Anisotropic Rabi model with a Stark term: bounds on ⟨a†a⟩

A doublet (σz = ±1, σ₊ = σ₋† = |↑⟩⟨↓|) couples to an untruncated oscillator a. In units of a's quantum,
H = a†a + σz − 0.5σz a†a + 0.2(aσ₊ + a†σ₋) + 0.8(a†σ₊ + aσ₋).
Enclose ⟨a†a⟩ in the lowest of the states that H connects to |0,↓⟩ (no quanta).

Bounds are rounded outwards (lower ones down, upper ones up), and pivots are rounded down. Widths come from the printed numbers.

aσ₊ annihilates |0,↓⟩, and a†σ₊ and a†σ₋ alternately generate |0,↓⟩, |1,↑⟩, |2,↓⟩, |3,↑⟩, |4,↓⟩, …. In this chain d(n) = ⟨n|H|n⟩ and β(n) = ⟨n−1|H|n⟩², counting sites from 0.
|2j,↓⟩: d(2j) = 2j − 1 + 0.5(2j) = 3j − 1, β(2j) = 0.04(2j).
|2j+1,↑⟩: d(2j+1) = (2j+1) + 1 − 0.5(2j+1) = j + 1.5, β(2j+1) = 0.64(2j+1).
Thus d = −1, 1.5, 2, 2.5, 5, 3.5, 8, 4.5, … and β = 0, 0.64, 0.08, 1.92, 0.16, 3.2, 0.24, 4.48, ….

The lowest state is a trial state for H + εa†a, whose lowest level therefore obeys E(ε) ≤ E(0) + ε⟨a†a⟩. So E(0) is needed from above, and E(±ε) from below. The state ψ = (100, −30, 3, −1) has Σψ² = 10910 and Σdψ² = −10000 + 1350 + 18 + 2.5 = −8629.5, and the links subtract 2(3000√0.64 + 90√0.08 + 3√1.92) ≥ 4859.2, so ⟨H⟩ ≤ (−8629.5 − 4859.2)/10910 ≤ −1.2363. Its own value of a†a, (900 + 18 + 3)/10910 ≈ 0.0844, is no bound.

For ε = 0.05, d(2j) = 3.1j − 1 and d(2j+1) = 1.1j + 1.55. For any weight q > 0, a link can lower the energy by at most qψ(n)² + (β/q)ψ(n−1)², by a completed square. So H ≥ diag R, with R(n) = d(n) − q(n) − β(n+1)/q(n+1) and q(0) = 0. The weights q(2j) = 0.32(2j) and q(2j+1) = 0.32(2j+1) give
R(2j) = 3.1j − 1 − 0.32(2j) − 2 = 2.46j − 3,
R(2j+1) = 1.1j + 1.55 − 0.32(2j+1) − 0.125 = 0.46j + 1.105.
Beyond site 3, R(n) ≥ R(4) = 1.92 ≥ x = −1.2325, so there the pivots of H − x, eliminated inwards by p(n) = d(n) − x − β(n+1)/p(n+1), are at least q(n). From q(4) = 1.28, rounding down:
p(3): 3.8825 − 0.16/1.28 → 3.7575
p(2): 3.3325 − 1.92/3.7575 → 2.8215
p(1): 2.7825 − 0.08/2.8215 → 2.7541
p(0): 0.2325 − 0.64/2.7541 → 0.0001
All are positive, so E(0.05) ≥ −1.2325.

For ε = −0.05, d(2j) = 2.9j − 1 and d(2j+1) = 0.9j + 1.45. The same q gives R(2j) = 2.26j − 3 and R(2j+1) = 0.26j + 1.005. Beyond site 3, R(n) ≥ R(4) = 1.52 ≥ x = −1.2408, and from q(4) = 1.28:
p(3): 3.5908 − 0.16/1.28 → 3.4658
p(2): 3.1408 − 1.92/3.4658 → 2.5868
p(1): 2.6908 − 0.08/2.5868 → 2.6598
p(0): 0.2408 − 0.64/2.6598 → 0.0001
So E(−0.05) ≥ −1.2408.

Hence ⟨a†a⟩ ≥ (−1.2325 + 1.2363)/0.05 = 0.076 and ⟨a†a⟩ ≤ (−1.2363 + 1.2408)/0.05 = 0.09. With more digits in the energies, and ⟨a†a⟩ ≈ 0.0823 as the scale:
last site kept | ε | lower | upper | width/⟨a†a⟩
1 | ±0.1 | −0.02 | 0.20 | 2.7
1 | ±0.01 | −0.95 | 1.12 | 25
1 | ±0.001 | −10.2 | 10.4 | 250
3 | ±0.1 | 0.0794 | 0.0856 | 0.075
3 | ±0.01 | 0.0805 | 0.0843 | 0.046
3 | ±0.001 | 0.066 | 0.098 | 0.39
6 | ±0.1 | 0.0796 | 0.0854 | 0.070
6 | ±0.01 | 0.08206 | 0.08264 | 0.0070
6 | ±0.001 | 0.082318 | 0.082377 | 7.2e-4

The curvature −E″(0) ≈ 0.057 adds about 0.057|ε| to the width at small ε, while errors in the energies are divided by |ε|. From the row with last site 6 and ε = ±0.001, 0.082318 ≤ ⟨a†a⟩ ≤ 0.082377.